The ground-state spin of Fe₇V as a sulfide-bridged trigonal prism with both ends capped

Sites 1, 5, 6, 7 are Fe³⁺ (s = 5/2); sites 2, 3, 4 are Fe²⁺ (s = 2); site 8 is V³⁺ (s = 1). H = Σ J Sᵢ·Sⱼ over 15 bonds (model values, cm⁻¹):
J = 300 on 5–6, 5–7, 5–8, 6–7, 6–8, 7–8
J = 200 on 1–2, 1–3, 1–4
J = 100 on 2–3, 2–4, 2–5, 3–4, 3–6, 4–7
Without diagonalizing, which total spin from 0 to 17 has the least energy E(S)? M is the total Sᶻ.

Bounds, including those in the coupled state's steps, are rounded outwards (lower ones down, upper ones up). Differences and the percentage come from the printed bounds.

Lieb–Mattis fails on the loop 1–2–3–1, with its 3 antiferromagnetic bonds. A best collinear state turns 3, 4, 5, 8 down and frustrates 1–2, 3–4, 5–8, 6–7, for an energy −13575 + 2×4025 = −5525 and |M| = 2.

S(A) sums the spins on the sites A, and a ⊗ b → c gives the sizes of two spins and of their sum. In a coupled state Sᵢ acts as gᵢS(A) (projection theorem), with g = 1 at first. Joining A to B adds the energy K times the product S(A)·S(B), where K = Σ J gᵢgⱼ over the bonds between them:
  Align S(2,7) to 9/2: g = 4/9 for s = 2 and 5/9 for s = 5/2.
  Align S(4,5) to 9/2: g = 4/9 for s = 2 and 5/9 for s = 5/2.
  S₆ with S₈, 5/2 ⊗ 1 → 3/2: product (3.75 − 8.75 − 2)/2 = −3.5, K = 300, energy −1050; g scales by (8.75 − 3.5)/3.75 = 7/5 and −2/5.
  S₁ with S(6,8), 5/2 ⊗ 3/2 → 4: product (20 − 8.75 − 3.75)/2 = 3.75, K = 0, energy 0; g scales by (8.75 + 3.75)/20 = 5/8 and 3/8.
  S(1,6,8) with S₃, 4 ⊗ 2 → 2: product (6 − 20 − 6)/2 = −10, K = 200×(5/8) + 100×(21/40) = 177.5, energy −1775; g scales by (20 − 10)/6 = 5/3 and −2/3.
  S(1,3,6,8) with S(2,7), 2 ⊗ 9/2 → 9/2: product (24.75 − 6 − 24.75)/2 = −3, K = 200×(4/9)×(25/24) + 100×(−2/3)×(4/9) + 300×(5/9)×(7/8) + 300×(−1/4)×(5/9) = 9025/54, energy −9025/18; g scales by (6 − 3)/24.75 = 4/33 and 29/33.
  S(1,2,3,6,7,8) with S(4,5), 9/2 ⊗ 9/2 → 0: product (0 − 24.75 − 24.75)/2 = −24.75, K > 162.3830, energy < −4018.97.
So min E ≤ −1050 − 1775 − 9025/18 − 4018.97 < −7345.3, with S = 0. A matrix-product state certifies E(0) ≤ −7678.6. Any sector with a lower bound above that is out.

Split H − 750M into solvable pieces, whose minima add up to a lower bound. M′ is a piece's own M:
  100 S₂·S₅ − 250M′ is least at 2 ⊗ 5/2 → 3/2: 100×(−5.5) − 250×(3/2) = −925; likewise S₃·S₆ and S₄·S₇
  50 S(1,2,3)² − 250M′ is least at spin 3/2: 50×3.75 − 250×(3/2) = −187.5; likewise S(1,2,4)² and S(1,3,4)²
  150 S(5,6,7,8)² − 500M′ is least at spin 3/2: 150×3.75 − 500×(3/2) = −187.5
Bonds in several pieces get their full J: 2×100 = 200 on 1–2 (and bonds equivalent by symmetry). The pieces' fields total 3×250 = 750 on 1, 2, 3, 4; 500 + 250 = 750 on 5, 6, 7; 500 on 8. The field missing on single spins costs at most 250×1 = 250. Subtract the squares' s(s+1) terms, 7350. The sum is −3×925 − 3×187.5 − 187.5 − 250 − 7350 = −11125, so at M = S, E(S) ≥ −11125 + 750S. That reaches −7678.6 at S ≈ 4.60, and excludes S ≥ 5.

A moment bound minimizes ⟨H⟩ requiring only ⟨O†O⟩ ≥ 0 for spin polynomials O of a given degree (at degree 3, scalars and vectors on connected sites), and that S² acts as S(S+1) in the moments used. Optimality adds two facts about a sector's lowest state: ⟨[H, Sᵢ·Sⱼ×Sₖ]⟩ = 0, and ⟨[O, [H, O]]⟩ ≥ 0 for O = Σ c Sᵢ·Sⱼ. Certified bounds on E(S) (costs are for S = 0), with a dash where one wasn't run:
S | multiplets | degree 1 (9 moments, <0.1 s) ≥ | degree 2 (100, 0.1 s) ≥ | + optimality (100, 0.3 s) ≥ | + degree 3 (551, 3 s) ≥ | trial ≤
0 | 1090 | −8648.0 | −7827.0 | −7809.9 | −7703.6 | −7678.6
1 | 3121 | −8710.8 | −7819.1 | −7795.1 | −7695.8 | −7654.2
2 | 4735 | −8587.2 | −7679.1 | −7653.4 | – | –
3 | 5750 | −8312.0 | −7391.2 | – | – | –
4 | 6104 | −7867.1 | −6922.5 | – | – | –
The spins not listed are already excluded.

Degree 1 removes none; degree 2 removes S = 3 and 4; optimality removes S = 2; degree 3 removes none. E(0) is enclosed to 25 cm⁻¹ (0.33% of 7678.6). The bounds don't decide between S = 0 and 1. The trial energy for S = 1 is 24.4 cm⁻¹ above that for 0, and E(1) is enclosed to 41.6. The collinear 2 is ruled out.

Uncertified, symmetrized ⟨Sᵢ·Sⱼ⟩ at S = 0 in the last relaxation (trial state in brackets), for one bond of each symmetry class: −3.43 (−3.41) on 1–2, −0.63 (−0.66) on 2–3, −5.24 (−5.19) on 2–5, −3.45 (−3.47) on 5–6, −0.86 (−0.84) on 5–8.